6 + 5 + 4 unequal charges on the sphere S² with the Coulomb repulsion 1/r

15 classical particles lie on the unit sphere in ℝ³: 6 of kind A with charge q = 1, 5 of kind B with charge q = 4 and 4 of kind C with charge q = 10. A pair at chord distance r has the energy qq′ times 1/r. Enclose the lowest total energy E₀.

Bounds are rounded outwards (lower ones down, upper ones up). Unless stated otherwise, gaps come from the printed bounds.

With t = x·y = 1 − r²/2, two unit charges have f(t) = 1/(2 − 2t)^(1/2). The zonal polynomials of S² are P₁ = t, P₂ = (3t² − 1)/2, P₃ = (5t³ − 3t)/2, P₄ = (35t⁴ − 30t² + 3)/8, … By the addition theorem, Σ_ij z_i z_j P_k(t_ij) ≥ 0 for any weights z.

First take z = q. Then any h = Σ c_k P_k ≤ f with c₁, c₂, … ≥ 0 gives E₀ ≥ [4356c₀ − 486h(1)]/2, as Σq = 66 and Σq² = 486. That is the Delsarte–Yudin problem for M = 242/27 ≈ 8.963 equal particles. If their low multipoles vanished, a particle's partners would have Σ t^j = M⟨t^j⟩ − 1, with the uniform average ⟨t^j⟩, that is −1, 1.9877, −1, 0.7926, … The best h of degree m touches f at the nodes t of their Gauss or Radau rule, with weights w, and proves 243 Σ w f. The table uses the unrounded t and w.
m | t (w) | f(t) | lower bound
1 | −0.126 (7.96) | 0.6665 | 1289
2 | −1 (1.86), 0.142 (6.1) | 0.5000, 0.7633 | 1357.6
3 | −0.691 (3.36), 0.288 (4.6) | 0.5438, 0.8380 | 1381.0

A single h touches f at the same t for all pairs, whatever their charges. Instead give pairs of the kinds a and b their own h_ab = c_ab + Σ G_k[a, b] P_k ≤ f. If the matrices G_k are positive semidefinite, each multipole term T_k = ½ Σ_ij q_i q_j G_k[a_i, a_j] P_k(t_ij) is nonnegative, and E is a constant plus Σ_pairs qq′(f − h_ab) + Σ T_k. A certificate of degree 3, checked in interval arithmetic, is
h_AA = 0.81528 + 0.6226 P₁ + 0.3925 P₂ + 0.2764 P₃
h_AB = 0.82495 + 0.576 P₁ + 0.3365 P₂ + 0.1833 P₃
h_AC = 0.81646 + 0.5008 P₁ + 0.2432 P₂ + 0.0925 P₃
h_BB = 0.82297 + 0.533 P₁ + 0.2885 P₂ + 0.1222 P₃
h_BC = 0.80578 + 0.4633 P₁ + 0.2085 P₂ + 0.0616 P₃
h_CC = 0.78241 + 0.4029 P₁ + 0.1507 P₂ + 0.0311 P₃
The G_k pass an exact positivity test, with determinants 4.9×10⁻⁹, 3.5×10⁻¹¹, 7.3×10⁻⁹. The constant is qq′c_ab for each pair, less ½q² Σ_k G_k[a, a] for each particle:
E₀ ≥ 15 × 0.81528 + 120 × 0.82495 + 240 × 0.81646 + 160 × 0.82297 + 800 × 0.80578 + 600 × 0.78241 − 3 × 1.2915 − 40 × 0.9437 − 200 × 0.5847 = 1394.3563.

Semidefinite programs give the best certificates. The middle columns are the dual optimum's nearest shell with at least 0.05 partners, as t (partners), and are uncertified.
degree | A around A | A around B | A around C | B around B | B around C | C around C | lower bound | seconds
1 | 0.08 (5) | 0.034 (6) | −0.063 (6) | −0.013 (4) | −0.116 (5) | −0.228 (3) | 1292 | 0.07
2 | 0.436 (4.94) | 0.373 (4.65) | 0.234 (4.23) | 0.304 (3.67) | 0.151 (3.41) | −0.032 (2.67) | 1364.2 | 0.1
3 | 0.683 (4.76) | 0.602 (2.97) | 0.406 (2.81) | 0.509 (1.99) | 0.291 (3.1) | 0.029 (2.1) | 1394.4 | 0.2
4 | 0.779 (3.95) | 0.683 (1.78) | 0.445 (3.01) | 0.565 (1.87) | 0.303 (3.06) | 0.008 (2.09) | 1400.30 | 0.2
6 | 0.838 (2.01) | 0.707 (0.91) | 0.529 (3.38) | 0.563 (1.73) | 0.327 (3.13) | 0.05 (1.29) | 1404.11 | 0.3
10 | 0.849 (0.32) | 0.731 (1.4) | 0.552 (3.35) | 0.558 (1.19) | 0.333 (3.35) | 0.034 (0.87) | 1404.804 | 0.7
18 | 0.844 (0.42) | 0.73 (1.24) | 0.553 (3.44) | 0.559 (1.33) | 0.335 (3.27) | 0.026 (0.88) | 1404.815 | 1.5

The best of 800 numerical descents (point group Cs) has its nearest pairs in these ranges (up to four in a row).
pairs | t (partners) | energy of all such pairs
A around A | 0.87 to 0.8 (1.67), 0.5 (0.67), 0.37 (0.67), −0.09 (0.33) | 16.132
A around B | 0.73 (1), 0.24 (0.4), 0.02 (0.4), −0.05 (0.4) | 88.467
A around C | 0.57 to 0.54 (2.75), 0.25 (0.25), 0.1 (0.5), −0.18 (0.5) | 198.939
B around B | 0.56 (1.6), 0.06 (0.4), −0.34 (0.8), −0.61 (0.4) | 125.749
B around C | 0.37 to 0.31 (3), −0.18 (0.25), −0.57 to −0.59 (1), −0.91 (0.5) | 595.456
C around C | 0.12 to 0.07 (1), −0.31 (1), −0.69 (1) | 380.669
So 1404.815 ≤ E₀ ≤ 1405.412. Relative to the correlation energy (the 529.6 saved over random positions), the gap is 4.6% with a single h of degree 3, and with matrices 21% at degree 1, 7.8% at 2, 2.1% at 3, 0.97% at 4, 0.25% at 6, 0.11% at 10 and 0.11% at 18.

From unrounded values, the last gap comes from f − h on AC pairs (21%), T₂ (20%), T₉ (9%), f − h on CC pairs (6%) and other terms, each no larger (44% in all). In the degree-18 certificate, the top eigenvectors of G₁, G₂, …, times the charges, weight a C 7.42, 5.2, 2.91, 0.84, −0.71, −1.48, −1.47, −0.83 times as much as an A, against the charge ratio 10.